A vacancy with 12 nuclei, in a field

An electron spin 1/2 has H = 200 Sᶻ + Σ A S·I (model values, MHz) with 3 × ¹¹B (I = 3/2, A = 12), 6 × ¹⁴N (I = 1, A = 2) and 3 × ¹⁴N (I = 1, A = −60). Bound the lowest energy E at M = Sᶻ + Σ Iᶻ = −10, 0 and 7.

Bounds are rounded outwards (lower ones down, upper ones up), and the pieces' minima and the coefficients in Hψ/ψ are rounded down. Gains and percentages come from the printed bounds.

A star of bonds has no sign problem, so by Perron–Frobenius each group's total spin K is maximal in the lowest state, K = (9/2, 6, 3). Give each a piece A S·K + βSᶻ − μm, with m = Sᶻ + Kᶻ. These sum to H − μM if Σβ = 200 + 2μ, and then E ≥ μM + the sum of their minima. Their lower Breit–Rabi levels are −A/4 − μm − ½√(A²(K+½)² + 2Aβm + β²), or AK/2 ± β/2 − μm in the stretched states m = ±(K+½). With μ = 0, β = (169, 31, 0) gives E ≥ −112.983 − 21.784 − 90.000 = −224.767 at every M.

Barta's bound is E ≥ min Hψ/ψ for any ψ > 0, with the off-diagonal elements made negative. View a group as 2K qubits with n up, and take ψ = Π zⁿ. To the diagonal energy, flip-flops add −Σ|A|z(2K − n)/2 with the electron up, and −Σ|A|n/(2z) with it down.

M = −10. The basis state Sᶻ = −1/2, Kᶻ = (−1/2, −6, −3) gives E ≤ −(200 − 12×1/2 − 2×6 + 60×3)/2 = −181. With μ = −6.3 the minima are:
  A = 12, β = 217, at m = −2: −3 − 12.6 − ½√(60² − 10416 + 217²) ≥ −115.941
  A = 2, β = 8, at m = −13/2 (stretched): 6 − 4 − 40.95 ≥ −38.950
  A = −60, β = −37.6, at m = −5/2: 15 − 15.75 − ½√(210² − 11280 + 37.6²) ≥ −93.262
So E ≥ −115.941 − 38.950 − 93.262 + 63 = −185.153. With z = (3.37, 0.147, 0.794), Hψ/ψ is at least:
  electron up, Σn = 3: −169.664 + 26.22n₁ + 1.147n₂ − 6.18n₃, least at (0, 0, 3): −188.204
  electron down, Σn = 4: −157 − 7.781n₁ − 7.803n₂ − 7.784n₃, least at (0, 4, 0): −188.212
So E ≥ −188.212 by Barta. Diagonalizing 25 states certifies [−185.1286, −185.1285], with ⟨Kᶻ⟩ ≈ (−0.61, −5.99, −2.92).

M = 0. The basis state Sᶻ = −1/2, Kᶻ = (9/2, −1, −3) gives E ≤ −(200 + 12×9/2 − 2×1 + 60×3)/2 = −216. With μ = −1.04 the minima are:
  A = 12, β = 136.92, at m = 4: −3 + 4.16 − ½√(60² + 13144.32 + 136.92²) ≥ −93.036
  A = 2, β = 68, at m = −3/2: −0.5 − 1.56 − ½√(13² − 408 + 68²) ≥ −35.170
  A = −60, β = −7, at m = −7/2 (stretched): −90 + 3.5 − 3.64 ≥ −90.140
So E ≥ −93.036 − 35.170 − 90.140 = −218.346. With z = (3.66, 3.66, 1), Hψ/ψ is at least:
  electron up, Σn = 13: −264.56 + 27.96n₁ + 4.66n₂, least at (0, 7, 6): −231.94
  electron down, Σn = 14: −157 − 7.64n₁ − 1.274n₂, least at (9, 5, 0): −232.13
So E ≥ −232.13 by Barta. Diagonalizing 132 states certifies [−217.3948, −217.3947], with ⟨Kᶻ⟩ ≈ (4.46, −0.99, −2.97).

M = 7. The basis state Sᶻ = −1/2, Kᶻ = (9/2, 6, −3) gives E ≤ −(200 + 12×9/2 + 2×6 + 60×3)/2 = −223. With μ = −0.75 the minima are:
  A = 12, β = 171, at m = 4: −3 + 3 − ½√(60² + 16416 + 171²) ≥ −110.970
  A = 2, β = 32.5, at m = 11/2: −0.5 + 4.125 − ½√(13² + 715 + 32.5²) ≥ −18.400
  A = −60, β = −5, at m = −7/2 (stretched): −90 + 2.5 − 2.625 ≥ −90.125
So E ≥ −110.970 − 18.400 − 90.125 − 5.25 = −224.745. With z = (5.57, 38.4, 1), Hψ/ψ is at least:
  electron up, Σn = 20: −784.58 + 39.42n₁ + 39.4n₂, least at (2, 12, 6): −232.94
  electron down, Σn = 21: −157 − 7.078n₁ − 1.027n₂, least at (9, 12, 0): −233.026
So E ≥ −233.026 by Barta. Diagonalizing 63 states certifies [−224.17458, −224.17457], with ⟨Kᶻ⟩ ≈ (4.48, 6.00, −2.98).

Each bound's distance from the upper end of E's enclosure, relative to that end's gain below the basis state. The last two bounds optimize a log ψ that is quadratic in the n's:
M | gain | pieces | Barta | quadratic, lower | quadratic, upper
−10 | 4.1285 | 0.59% | 75% | −185.1288 (<0.01%) | −185.1285 (<0.01%)
0 | 1.3947 | 68% | 1057% | −218.13 (53%) | −217.3912 (0.25%)
7 | 1.17457 | 49% | 754% | −224.17553 (0.082%) | −224.17447 (<0.01%)